Casimir inequalities for a spin-(½, ½, 3/2) Heisenberg strip with three sites, one triangle and one square per cell

Each cell n ∈ ℤ has spins aₙ, bₙ and cₙ of lengths ½, ½ and 3/2 (ħ = 1), and

H = Σₙ [aₙ·bₙ + 2 (aₙ·cₙ + bₙ·cₙ) + aₙ·aₙ₊₁ + bₙ·bₙ₊₁].

Bound the ground-state energy per cell, e, in exact rationals by adding angular momenta.

Bounds and percentage ranges are rounded outwards (lower ends down, upper ends up), but a fraction's decimal after ≈ is rounded to the nearest. The gap and percentages come from the printed bounds.

Averaged over n, let x = ⟨aₙ·bₙ⟩, y = ⟨aₙ·cₙ + bₙ·cₙ⟩/2 and z = ⟨aₙ·aₙ₊₁ + bₙ·bₙ₊₁⟩/2, so that e = x + 4y + 2z. A block here is two groups of spins, with one coupling inside each and one between them. The pairs in a group of total length A add up to [A(A + 1) − Σs(s + 1)]/2, and groups of lengths A ≥ B have a scalar product in [−B(A + 1), AB]. A block's lowest level, averaged over its images under the lattice's symmetries, is a linear inequality on the means, and a linear program combines these.

Single bonds give x ≥ −3/4, y ≥ −5/4 and z ≥ −3/4, so e ≥ −3/4 − 5 − 3/2 = −29/4 = −7.25.

Blocks of three spins:
- (a₁ + b₁ + c₁)² ≥ 3/4 (spin ½ or more) puts its three pairs' sum at or above (3/4 − 2×3/4 − 15/4)/2, so x + 2y ≥ −9/4 (the last optimum had −13/4).
- a₁·(c₁ + a₂) ≥ −½×(2 + 1), so y + z ≥ −3/2 (was −2).
Then e = (x + 2y) + 2(y + z) ≥ −9/4 − 3 = −21/4 = −5.25. An optimal point is x = 1/4, y = −5/4, z = −1/4. Such blocks of four, five or six gain nothing in x, y and z alone.

All two-group blocks of up to six among seven consecutive spins (ordered a₁, b₁, c₁, a₂, …), with 10 unknowns, stay at −21/4.

From above, take products of blocks in which two groups at full length are coupled to their least total spin. The projection theorem gives the moments, and a bond between blocks has their product. Periods of 1, 2 and 3 cells were searched.
- Single spins, repeated every two cells: point a₁, b₁, c₂ up and c₁, a₂, b₂ down. Then x = 1/4, y = −3/4 and z = −1/4, so e ≤ −13/4 = −3.25.
- Pairs, repeated every two cells: couple c₁ with b₁ to total spin 1, pointing down, so that ⟨b₁·c₁⟩ = −5/4, ⟨cᶻ₁⟩ = −5/4 and ⟨bᶻ₁⟩ = 1/4; likewise c₂ with b₂, pointing up; point a₁ up and a₂ down. Then x = 1/8, y = (−2×5/4 − 2×5/8)/4 = −15/16 and z = (−2×1/4 − 2×1/16)/4 = −5/32, so e ≤ −63/16 = −3.9375.
- Up to five spins, repeated every two cells: couple c₁ with a₁ + b₁ (spin 1) to total spin ½, pointing up, so that, for example, ⟨a₁·c₁⟩ = −5/4, ⟨cᶻ₁⟩ = 5/6 and ⟨aᶻ₁⟩ = −1/6; likewise c₂ with a₂ + b₂, pointing down. Then x = 1/4, y = −5/4 and z = −1/36, so e ≤ −173/36 ≈ −4.8056.

Numerically, locally translation-invariant density matrices on 9 spins certify e ≥ −4.956 (2 s for the best cluster tried), and a matrix-product state of bond dimension 32 certifies e ≤ −4.935 (2 s). The gap between the rational bounds −21/4 and −173/36 is 0.444, about 9.0% of |e| ≈ 4.935. By the numerical bounds, the rational lower bound's own error is 66 to 71% of that gap.

The matrix-product state has x = 0.2459, y = −1.2266 and z = −0.1377 (uncertified). Its excess over −21/4 is the sum of each inequality's slack times its multiplier:

inequality | slack | multiplier | product
x + 2y ≥ −9/4 | 0.0427 | 1 | 0.0427
y + z ≥ −3/2 | 0.1357 | 2 | 0.2714

These products, from the rounded means, add up to 0.3141.

With coupling J on the x and z bonds, e = Jx + 4y + 2Jz. Other blocks then matter too:
- With a₁ + b₁ of length 0 or 1, 2 c₁·(a₁ + b₁) + 5 a₁·b₁ is at least 0 − 15/4 = −15/4 or −5 + 5/4 = −15/4, so 5x + 4y ≥ −15/4.
- a₂·(a₁ + c₂ + a₃) ≥ −½×(5/2 + 1), so y + 2z ≥ −7/4.
- a₂·(a₁ + a₃) ≥ −½×(1 + 1), so z ≥ −1/2.
- a₂·(a₁ + b₂ + a₃) ≥ −½×(3/2 + 1), so x + 2z ≥ −5/4.

J | optimal x, y, z | e ≥
0 to 20/9 | 1/4, −5/4, −1/4 | −5 − (1/4)J
20/9 to 5 | −3/20, −3/4, −1/2 | −3 − (23/20)J
5 to 8 | −1/4, −5/8, −1/2 | −5/2 − (5/4)J